From density inequalities to an energy bound: Mo²⁷⁺

Mo²⁷⁺ (phosphorus-like molybdenum) has 15 electrons and a fixed nucleus, with H = Σᵢ(−½∇ᵢ² − 42/rᵢ) + W (continuum, nonrelativistic, atomic units), where W sums 1/rᵢⱼ over 105 pairs. A state with density ρ has kinetic energy T ≥ K∫ρ^(5/3) with K = 2.235 (Lieb–Thirring, with Frank, Hundertmark, Jex and Nam's constant), and ⟨W⟩ ≥ D(ρ) − C∫ρ^(4/3) with C = 1.68 (Lieb–Oxford), where D is the Hartree energy. Use them to bound Mo²⁷⁺'s lowest energy E.

Bounds are rounded outwards (lower ones down, upper ones up). Gaps and percentages come from the printed numbers.

The Hartree–Fock determinant [Ne] 3s² 3p³ ⁴S° gives E ≤ −3468. It has T = 3468 against K∫ρ^(5/3) = 2511, and a repulsion 80 below its Hartree energy against the allowance C∫ρ^(4/3) = 167 (ρ spherically averaged). So Lieb–Thirring gives away 957, or 28% of T, and Lieb–Oxford 87.

Without W, Lieb–Thirring gives E ≥ −1.471 × 42² × 15^(1/3) ≥ −6400, where the exact shells give −42²(2/2 + 8/8 + 5/18) ≥ −4018. To keep W, use D(ρ) ≥ ∫Vρ − D(σ), which drops D(ρ − σ) ≥ 0. Here σ is a sum of Gaussians of charges q and radii a, with the potential V = Σq erf(r/a)/r. Then E ≥ 15μ − D(σ) + ∫min[Kρ^(5/3) − Cρ^(4/3) − (42/r − V + μ)ρ], minimized over ρ at each point. With (q, a) = (0.16, 0.0038), (0.97, 0.018), (3.8, 0.055), (10.1, 0.15) and μ = −76, E ≥ −5739. That is still 1721 below the bare shells.

Instead, apply Lieb–Thirring only to a share ε of T, just to tame the concave term, and keep the rest exact. As f(ρ) = εKρ^(5/3) − Cρ^(4/3) ≥ −C²ρ/(4εK), that costs about εT + 15C²/(4εK) = 3468ε + 4.74/ε, which suggests ε ≈ 0.037. The full bound is best at ε = 0.036, which leaves 15 electrons in h = −0.482∇² − 42/r + V − C²/(0.144K), a shift of about 8.77. Then (q, a) = (1.4, 0.022), (6.8, 0.096), (6.8, 0.29) gives D(σ) ≤ 608.12 (the unrounded sum of self-energies near 35.5, 192, 63.6 and cross terms near 109, 36.9, 171) and, per electron, the lower bounds 1s² −778.39, 2s² −153.13, 2p⁶ −145.14, 3s² −62.73, 3p³ −60.01, so E ≥ −3039.37 − 608.12 ≥ −3648.

A better line under f is a tangent to its convex envelope g, taken at the local value of σ: f(ρ) ≥ g(σ) + g′(σ)(ρ − σ). For ε = 0.047, g = f above ρ = (C/(2εK))³ = 511, where the determinant has about 4.4 electrons. Now h = −0.4765∇² − 42/r + V + g′(σ), with (q, a) = (0.19, 0.011), (1.3, 0.026), (6.9, 0.098), (6.7, 0.3). The tables give its terms at a few radii (adding V's parts as rounded), and then its filled levels beside the unscreened ones.

r | σ | V | g′(σ)
0.02 | 9600 | 9 + 47 + 78 + 25 = 159 | 31.5
0.05 | 1390 | 4 + 26 + 73 + 25 = 128 | −3.19
0.1 | 505 | 1.9 + 13.0 + 58.7 + 24.3 = 97.9 | −6.72
0.2 | 49 | 0.9 + 6.5 + 34.4 + 21.9 = 63.7 | −6.72
0.5 | 2.77 | 0.4 + 2.6 + 13.8 + 13.2 = 30.0 | −6.72
1 | under 0.001 | 0.2 + 1.3 + 6.9 + 6.7 = 15.1 | −6.72

subshell | electrons | −42²/(1.906n²) | determinant's orbital energy | level ≥
1s | 2 | −925 | −769 | −760.26
2s | 2 | −231 | −149 | −150.96
2p | 6 | −231 | −141 | −144.26
3s | 2 | −103 | −55.7 | −60.83
3p | 3 | −103 | −53.3 | −58.40

With D(σ) ≤ 608.16 (the unrounded sum of self-energies near 1.31, 25.9, 194, 59.7 and cross terms near 9.87, 15.0, 4.78, 99.8, 32.6, 165) and ∫[σg′(σ) − g(σ)] ≤ 33.26, E ≥ −2984.86 − 608.16 − 33.26 ≥ −3627. Other shares, with σ refitted, give:

ε | constant shift: E ≥ | tangent: E ≥ | gain
0.01 | −3898 | −3898 | none
0.02 | −3696 | −3694 | 2
0.09 | −3778 | −3653 | 125
0.2 | −4261 | −3769 | 492

Evaluating each step in the determinant splits the gap (uncertified):

step | constant, ε = 0.036 | tangent, ε = 0.047
Lieb–Oxford | 87.0 | 87.0
Lieb–Thirring on εT | 34.5 | 45.0
replacing f by a line | 55.0 | 23.8
D(ρ − σ) | 0.3 | 0.2
the rest (orbital relaxation, mesh and rounding) | 3.2 | 3.0

The pointwise, constant and tangent bounds miss the determinant by 65%, 5.2% and 4.6% of its energy. In the last, Lieb–Oxford causes 55% of the gap. The bound −3627 closes 71% of the bare shells' gap. Onsager's smearing, which needs no share of T, gives the best bound, E ≥ −3538. The pointwise, constant and tangent bounds took 0.7, 0.7 and 4 seconds, but the constant one started from the σ of Onsager's bound, which took 2.